21 free fermions in a polyomino of 16 squares

· A · · ·
B C D · ·
E F G H I
J K L M N
· O P · ·

A to P are unit squares. Spinless fermions fill the lowest 21 levels λₙ of the continuum −∇² in their union, which has hard walls. Bound each level and the total energy. Is Weyl's two-term formula a bound?

Bounds are rounded outwards (lower ones down, upper ones up). Gaps and percentages come from the printed numbers.

With area 16, the Li–Yau bound on the sum is 2π×21²/16 ≥ 173.1. Cutting the region into rectangles, and freeing each side that isn't entirely wall, lowers every level. A rectangle's levels are π² times the sum of (half-waves/length)² along x and y:

piece | size | hard on | levels/π²
A | 1×1 | left, right, top | 1 + (1/2)² = 5/4; too high: 1 + (3/2)² = 13/4
BCDEFGJKL | 3×3 | left | (1/6)² + 0 = 1/36; (1/6)² + (1/3)² = 5/36; (1/2)² + 0 = 1/4; (1/2)² + (1/3)² = 13/36; (1/6)² + (2/3)² = 17/36; (1/2)² + (2/3)² = 25/36; (5/6)² + 0 = 25/36; (5/6)² + (1/3)² = 29/36; (1/6)² + 1 = 37/36; (5/6)² + (2/3)² = 41/36; (1/2)² + 1 = 5/4; (7/6)² + 0 = 49/36; (7/6)² + (1/3)² = 53/36; (5/6)² + 1 = 61/36; too high: (1/6)² + (4/3)² = 65/36
HIMN | 2×2 | right, bottom, top | (1/4)² + (1/2)² = 5/16; (3/4)² + (1/2)² = 13/16; (1/4)² + 1 = 17/16; (3/4)² + 1 = 25/16; too high: (5/4)² + (1/2)² = 29/16
OP | 2×1 | left, right, bottom | (1/2)² + (1/2)² = 1/2; 1 + (1/2)² = 5/4; too high: (1/2)² + (3/2)² = 5/2

Hard partitions raise every level:

piece | size | levels/π²
A | 1×1 | 1 + 1 = 2; too high: 1 + 2² = 5
BCDEFGJKL | 3×3 | (1/3)² + (1/3)² = 2/9; (1/3)² + (2/3)² = 5/9; (2/3)² + (1/3)² = 5/9; (2/3)² + (2/3)² = 8/9; (1/3)² + 1 = 10/9; 1 + (1/3)² = 10/9; (2/3)² + 1 = 13/9; 1 + (2/3)² = 13/9; (1/3)² + (4/3)² = 17/9; (4/3)² + (1/3)² = 17/9; 1 + 1 = 2; (2/3)² + (4/3)² = 20/9; (4/3)² + (2/3)² = 20/9; too high: 1 + (4/3)² = 25/9
HIMN | 2×2 | (1/2)² + (1/2)² = 1/2; (1/2)² + 1 = 5/4; 1 + (1/2)² = 5/4; 1 + 1 = 2; (1/2)² + (3/2)² = 5/2; (3/2)² + (1/2)² = 5/2; too high: 1 + (3/2)² = 13/4
OP | 2×1 | (1/2)² + 1 = 5/4; 1 + 1 = 2; too high: (3/2)² + 1 = 13/4

Crouzeix–Raviart levels μₙ on triangles of diameter at most h give 1/λₙ ≤ 1/μₙ + (0.1893h)² (Liu). This proves λ₂₅ ≥ 24.4, which lets the Lehmann–Goerisch method turn 24 piecewise polynomial Ritz functions into lower bounds. Level by level, there are four lower bounds and two upper ones:

n | ≥ cut | ≥ enclosing 5×5 box | ≥ Liu | ≥ Lehmann | ≤ Ritz | ≤ partitioned
1 | 0.27 | 0.78 | 1.56 | 1.57899 | 1.57901 | 2.20
2 | 1.37 | 1.97 | 3.24 | 3.26998 | 3.27000 | 4.94
3 | 2.46 | 1.97 | 3.99 | 4.03099 | 4.03101 | 5.49
4 | 3.08 | 3.15 | 5.13 | 5.17244 | 5.17245 | 5.49
5 | 3.56 | 3.94 | 6.27 | 6.33633 | 6.33636 | 8.78
6 | 4.66 | 3.94 | 7.33 | 7.40172 | 7.40174 | 10.97
7 | 4.93 | 5.13 | 8.90 | 9.00930 | 9.00933 | 10.97
8 | 6.85 | 5.13 | 9.63 | 9.76210 | 9.76216 | 12.34
9 | 6.85 | 6.71 | 10.34 | 10.47897 | 10.47902 | 12.34
10 | 7.95 | 6.71 | 11.19 | 11.30679 | 11.30684 | 12.34
11 | 8.01 | 7.10 | 11.99 | 12.13744 | 12.13750 | 14.26
12 | 10.14 | 7.89 | 13.08 | 13.25588 | 13.25596 | 14.26
13 | 10.48 | 7.89 | 14.17 | 14.40461 | 14.40470 | 18.65
14 | 11.24 | 9.86 | 14.76 | 14.98480 | 14.98488 | 18.65
15 | 12.33 | 9.86 | 15.75 | 15.99204 | 15.99227 | 19.74
16 | 12.33 | 10.26 | 16.15 | 16.40385 | 16.40406 | 19.74
17 | 12.33 | 10.26 | 17.21 | 17.48421 | 17.48450 | 19.74
18 | 13.43 | 11.44 | 19.35 | 19.73918 | 19.73922 | 19.74
19 | 14.53 | 11.44 | 19.38 | 19.75531 | 19.75627 | 21.94
20 | 15.42 | 12.63 | 20.17 | 20.54581 | 20.54711 | 21.94
21 | 16.72 | 13.42 | 21.12 | 21.54748 | 21.55023 | 24.68

Below, bracketing sums the cut and partitioned columns, and the finer Liu row and the last row sum theirs. The other rows are separate runs. Rows with a polynomial degree use Lehmann–Goerisch and Ritz, on meshes that are plain or graded towards the re-entrant corners. Liu's totals are compared with the last upper bound.

method | size | total ≥ | total ≤ | gap/upper | time
bracketing | 4 and 4 pieces | 178 | 300 | 41% | –
Liu, h = 0.50 | 364 edges | 207.5 | – | 19% | 70 ms
Liu, h = 0.13 | 6064 edges | 250.7 | – | 1.5% | 0.8 s
degree 2 | 109 functions | no bound, as Ritz value 24 is 28.03 | 276.4 | – | 9 ms
degree 3 | 259 functions | 231 | 257 | 10% | 40 ms
degree 3, graded | 769 functions | 244 | 256 | 4.7% | 70 ms
degree 5, graded | 3651 functions | 254.5982 | 254.6047 | 0.0026% | 0.3 s

With perimeter 20, Weyl's (16λ − 20√λ)/(4π) = n − 1/2 gives 2.28, 3.52, 4.66, 5.74, 6.79, 7.81, 8.82, 9.80, 10.8, 11.7, 12.7, 13.7, 14.6, 15.5, 16.5, 17.4, 18.3, 19.2, 20.1, 21.1, 22.0. It is over 0.6% too high for n = 1, 2, 3, 4, 5, 6, 9, 10, 11, 12, 13, 14, 15, 16, 17, 19, 20 and 21 and over 0.6% too low for n = 7 and 18, so it bounds the levels from neither side. Its total is 263.